37 particles with the Coulomb repulsion 1/r in a periodic 2D cell

37 identical classical particles lie in a periodic cell of area 37, which is a rhombus with cos γ = 1/4. They and their images interact by v(r) = 1/r, in a uniform neutralizing background. Enclose e₀, the least value of the energy per particle e.

Bounds, including those on the frustration, are rounded outwards (lower ones down, upper ones up) after allowing for numerical error, which can move even a round value. Gaps come from the printed bounds.

The edges are 6.182, 6.182, and the wave exp(2πik·x) with indices (n₁ n₂) has k² = q/71.65, where q = 2n₁² + 2n₂² − n₁n₂. Take Ewald's split v = s + w with s = erfc(√π r)/r, and let a hat denote the Fourier transform. Then e = b + ½ Σ s(r) + ½ Σ m ŵ(k). The first sum is over a particle's partners and images, averaged over particles, and the second over k ≠ 0, with m = |Σ exp(2πik·x)|²/1369. The constant is b = [−ŝ(0) − w(0)]/2 = −2. Both sums are nonnegative, so e₀ ≥ −2.0001.

A Bravais lattice fits if its reciprocal basis has integer indices with determinant ±37. The best found are:
basis | q | first three r (partners) | ½ Σ s | ½ Σ m ŵ | e, at most
(5 −2) (6 5) | 68, 92 | 0.974 (2), 1.133 (2), 1.139 (2) | 0.02275 | 0.02275 | −1.95450
(1 6) (6 −1) | 68, 80 | 0.974 (2), 1.057 (2), 1.256 (2) | 0.023992 | 0.023992 | −1.95201
(3 −4) (7 3) | 62, 95 | 0.93 (2), 1.151 (2), 1.193 (2) | 0.02693 | 0.02693 | −1.9461
(5 4) (3 −5) | 62, 83 | 0.93 (2), 1.076 (2), 1.388 (2) | 0.02822 | 0.02822 | −1.9435
The best of 304 numerical descents is lower by 0.00173. A particle's nearest partners average 1.08 at 0.98–1.01, 0.22 at 1.03, 3.84 at 1.06–1.11, 0.22 at 1.16, 0.22 at 1.23 and 0.22 at 1.30–1.31, and its verified energy gives e₀ ≤ −1.95623.

Following Delsarte and Yudin, move a function g(x) = Σ g_k cos(2πk·x)/37 from the first sum to the second. Both stay nonnegative if g lies below s summed over images and g_k ≥ −ŵ(k), and the bound rises by [g₀ − g(0)]/2. Linear programs find g, and Taylor bounds on boxes prove the inequality. Gaps are relative to the 0.0438 between b and the upper bound. Unused waves have g_k = 0, so their ½ Σ m ŵ is dropped, which is listed for the best trial on the same scale. The relaxed (dual) optimum can give an unused wave an impossible m ≤ −0.002, and the first with k² < 5.5 is named.
q up to | waves | lower bound | gap | dropped | violated | seconds
23 | 40 | −1.9951 | 89% | 50% | m(3 3) = −0.60 | 0.2
48 | 82 | −1.9842 | 64% | 48% | m(5 0) = −0.48 | 0.2
80 | 134 | −1.9754 | 44% | 8.8% | m(7 −1) = −0.18 | 0.4
158 | 264 | −1.96033 | 9.4% | under 0.1% | m(9 0) = −0.21 | 0.6
237 | 388 | −1.95982 | 8.2% | under 0.1% | m(10 −3) = −0.071 | 0.8
353 | 572 | −1.95978 | 8.1% | under 0.1% | m(11 11) = −0.031 | 1.3
So −1.95978 ≤ e₀ ≤ −1.95623.

Some waves of the best certificate, with m averaged over those related by symmetry (uncertified; 0 means zero within the solvers' tolerance):
indices | number | q | k | ŵ | ŵ + g_k | m, relaxed | m, trial
(1 0) | 4 | 2 | 0.167 | 4.04 | 4.08 | 0 | 3×10⁻⁶
(1 1) | 2 | 3 | 0.205 | 2.97 | 3.00 | 0 | 5×10⁻¹⁰
(1 −1) | 2 | 5 | 0.264 | 1.92 | 1.95 | 0 | 1×10⁻⁵
(3 −3) | 2 | 45 | 0.792 | 0.0593 | 0.0352 | 0 | 0.0093
(4 −3) | 4 | 62 | 0.930 | 0.0212 | 0.0043 | 0 | 0.0002
(5 4) | 4 | 62 | 0.930 | 0.0212 | 0.00521 | 0 | 0.012
(5 −2) | 4 | 68 | 0.974 | 0.0150 | 0.0018 | 0 | 3×10⁻⁸
(6 1) | 4 | 68 | 0.974 | 0.0150 | 0.00066 | 0 | 3×10⁻⁸
(6 2) | 4 | 68 | 0.974 | 0.0150 | 0.00072 | 0 | 3×10⁻⁹
(6 0) | 4 | 72 | 1.002 | 0.0120 | 0 | 0.022 | 9×10⁻⁹
(6 3) | 4 | 72 | 1.002 | 0.0120 | 0 | 0.021 | 0.31
(5 5) | 2 | 75 | 1.023 | 0.0101 | 0 | 0.20 | 0.066
(4 −4) | 2 | 80 | 1.057 | 0.00765 | 0 | 0.074 | 0.98
(6 −1) | 4 | 80 | 1.057 | 0.00765 | 0 | 0.36 | 4×10⁻¹¹
(6 4) | 4 | 80 | 1.057 | 0.00765 | 0 | 0.31 | 0.077
(5 −3) | 4 | 83 | 1.076 | 0.00648 | 0 | 0.24 | 1×10⁻⁷
(6 −2) | 4 | 92 | 1.133 | 0.00398 | 0 | 0.029 | 4×10⁻¹¹
(6 5) | 4 | 92 | 1.133 | 0.00398 | 0 | 0.065 | 3×10⁻⁶
(7 2) | 4 | 92 | 1.133 | 0.00398 | 0 | 0.033 | 0.40
(7 1) | 4 | 93 | 1.139 | 0.00377 | 0 | 0.31 | 5×10⁻⁵
(7 3) | 4 | 95 | 1.151 | 0.00339 | 9.3×10⁻⁵ | 0 | 0.073
Over all waves, and from unrounded values, the trial's ½ Σ (ŵ + g_k) m is 45% of the gap, with 9% from (3 −3), and its pairs' s − g is the rest.

The infinite triangular crystal has e = −1.960516. This cell provably frustrates it, by between 0.00073 and 0.0043 per particle.